Order of two Bloch levels at Γ in an orthorhombic lattice with space group Pma2

A particle in the infinite continuum has H = −∇² + V, with

V = 0.3 C₁ − 0.3 C₂ − 0.3 C₃ − 0.3 C₄
C₁ = cos y
C₂ = cos z
C₃ = sin z
C₄ = sin x sin y sin z

The coordinates are the phases bᵢ·r of the cell's reciprocal basis, so ∇² = ∂x² + 1.5∂y² + 2∂z², with energies in units of ħ²b₁²/2m. Reciprocal vectors G = (h, j, l) have integer entries, and |G|² = h² + 1.5j² + 2l².

At Bloch vector k = (0, 0, 0), sector A is even under (x, y, z) → (−x, −y, z), and odd under (−x + π, y, z). Sector B is odd under (−x, −y, z) and (x + π, −y, z). Bound their lowest levels, E_A and E_B, and Δ = E_B − E_A.

Bounds are rounded outwards (lower ones down, upper ones up). Percentages, and bounds on Δ for this V, come from the printed numbers.

Term by term V ≥ −(0.3×1 + 0.3×1 + 0.3×1 + 0.3×1) = −1.2, and subdividing the cell proves V ≥ v = −0.807.

Sector A has symmetrized waves of kinetic energy 1, 2.5, 3, …, of which nine are needed.

function | kinetic energy t | mean square
f₁ = cos x | 1 | 1/2
f₂ = cos x cos y | 2.5 | 1/4
f₃ = cos x cos z | 3 | 1/4
f₄ = cos x sin z | 3 | 1/4
f₅ = cos x cos y cos z | 4.5 | 1/8
f₆ = cos x cos y sin z | 4.5 | 1/8
f₇ = cos x cos 2y | 7 | 1/4
f₈ = sin 2x sin y sin z | 7.5 | 1/8
f₉ = sin 2x sin 2y sin z | 12 | 1/8

C₁f₁ = f₂
C₂f₁ = f₃
C₃f₁ = f₄
C₄f₁ = (1/2) f₈
Vf₁ = 0.3 f₂ − 0.3 f₃ − 0.3 f₄ − 0.15 f₈
C₁f₂ = (1/2) f₁ + (1/2) f₇
C₂f₂ = f₅
C₃f₂ = f₆
C₄f₂ = (1/4) f₉
Vf₂ = 0.15 f₁ − 0.3 f₅ − 0.3 f₆ + 0.15 f₇ − 0.075 f₉

So f₁ has energy θ = 1, and squared couplings (after normalization) w₂ = 0.3²/2 = 0.045, w₃ = 0.3²/2 = 0.045, w₄ = 0.3²/2 = 0.045 and w₈ = 0.15²/4 = 0.005625. Orthogonal to f₁ and f₂, H ≥ t + v ≥ 3 − 0.807 = 2.193. So E = 0.9 is a lower bound if the Schur complement of H − E on f₁ and f₂ is nonnegative. Each other function lowers that by at most the product of its couplings over t + v − E, which leaves 1/2 × [[a, b], [b, c]], with
a = 0.1 − 0.09/1.293 − 0.005625/5.793 ≥ 0.0294
c = 0.8 − 0.045/2.793 − 0.01125/5.293 − (9/6400)/10.293 ≥ 0.7816
b = 0.15
As a > 0 and ac ≥ b², E_A ≥ 0.9. From above, f₁ + u f₂ has energy (1 + 0.3 u + 1.25 u²)/(1 + 0.5 u²), and u = −0.2 gives E_A ≤ 0.971.

Sector B starts at t = 1, 1.5, 2.5, …, of which eleven are needed.

function | t | mean square
g₁ = sin x | 1 | 1/2
g₂ = sin x cos y | 2.5 | 1/4
g₃ = sin x sin z | 3 | 1/4
g₄ = sin x cos z | 3 | 1/4
g₅ = sin y sin z | 3.5 | 1/4
g₆ = sin x cos y sin z | 4.5 | 1/8
g₇ = sin x cos y cos z | 4.5 | 1/8
g₈ = sin x cos 2y | 7 | 1/4
g₉ = cos 2x sin y sin z | 7.5 | 1/8
g₁₀ = sin 2y sin z | 8 | 1/4
g₁₁ = cos 2x sin 2y sin z | 12 | 1/8

C₁g₁ = g₂
C₂g₁ = g₄
C₃g₁ = g₃
C₄g₁ = (1/2) g₅ − (1/2) g₉
Vg₁ = 0.3 g₂ − 0.3 g₃ − 0.3 g₄ − 0.15 g₅ + 0.15 g₉
C₁g₂ = (1/2) g₁ + (1/2) g₈
C₂g₂ = g₇
C₃g₂ = g₆
C₄g₂ = (1/4) g₁₀ − (1/4) g₁₁
Vg₂ = 0.15 g₁ − 0.3 g₆ − 0.3 g₇ + 0.15 g₈ − 0.075 g₁₀ + 0.075 g₁₁

Here θ = 1, and w₂ = 0.3²/2 = 0.045, w₃ = 0.3²/2 = 0.045, w₄ = 0.3²/2 = 0.045, w₅ = 0.15²/2 = 0.01125 and w₉ = 0.15²/4 = 0.005625. Keeping g₁ and g₂, with E = 0.692 below 1.5 − 0.807:
a = 0.308 − 0.09/1.501 − 0.01125/2.001 − 0.005625/6.001 ≥ 0.2414
c = 0.904 − 0.045/3.001 − 0.01125/5.501 − 0.0028125/6.501 − (9/6400)/10.501 ≥ 0.8863
b = 0.15
As a > 0 and ac ≥ b², E_B ≥ 0.692. From above, g₁ + u g₂ has energy (1 + 0.3 u + 1.25 u²)/(1 + 0.5 u²), and u = −0.2 gives E_B ≤ 0.971.

So far −0.279 ≤ Δ ≤ 0.071, which leaves the order open. Now let P project on a sector's n functions of least kinetic energy, listed above or not. Ritz's upper bound ignores the rest. Schur's lower bound keeps the couplings to them, but lowers V to −0.807 among them. Aronszajn's lowers W = V + 0.807 ≥ 0 to WP(PWP)⁻¹PW, and also bounds the second level, which Temple's inequality needs.

sector | n | Ritz (upper) | Schur | Aronszajn | Temple | (upper − best lower)/splitting | time
A | 1 | 1.00 | 0.87 | 0.89 | 0.81 | 2217% | 5 ms
A | 4 | 0.9280 | 0.9249 | 0.9251 | 0.9202 | 58% | 5 ms
A | 10 | 0.92564 | 0.92548 | 0.92549 | 0.92489 | 3.0% | 4 ms
A | 23 | 0.9255106 | 0.9255018 | 0.9255019 | 0.9254441 | 0.18% | 6 ms
A | 51 | 0.92550244 | 0.92550241 | 0.92550241 | 0.92550222 | 0.00060% | 9 ms
B | 1 | 1.00 | 0.69 | 0.69 | no bound | 6247% | 4 ms
B | 3 | 0.971 | 0.893 | 0.901 | 0.733 | 1411% | 5 ms
B | 7 | 0.9231 | 0.9199 | 0.9201 | 0.8992 | 60% | 5 ms
B | 16 | 0.92073 | 0.92052 | 0.92052 | 0.91768 | 4.2% | 6 ms
B | 36 | 0.9205413 | 0.9205401 | 0.9205401 | 0.9205117 | 0.024% | 9 ms
B | 81 | 0.92054020 | 0.92054019 | 0.92054019 | 0.92054011 | 0.00020% | 20 ms

Hence −0.00496225 ≤ Δ ≤ −0.00496221, and B is lower. Among all the levels at this k (uncertified), E_A is band 3 and E_B is band 2.

First-order perturbation theory gives Δ = 0, missing the splitting. Second order gives 1 − 0.045/1.5 − 0.09/2 − 0.005625/6.5 ≈ 0.92413 for A, which is provably too low, by about 28% of |Δ|. For B it gives 1 − 0.045/1.5 − 0.09/2 − 0.01125/2.5 − 0.005625/6.5 ≈ 0.91963, which is provably too low, by about 18% of |Δ|.

By Hellmann–Feynman, ⟨C⟩ is a level's slope in that term's amplitude. Every term has mean 0 in f₁ and g₁. The means in the converged states are uncertified, and the last column is proved.

term | mean in state A | in state B | Δ without the term
C₁ | −0.19 | −0.19 | [−0.00514, −0.00513]
C₂ | 0.14 | 0.14 | [−0.00506, −0.00505]
C₃ | 0.14 | 0.15 | [−0.00431, −0.00430]
C₄ | 0.01 | 0.04 | [−0.000001, 0.000001]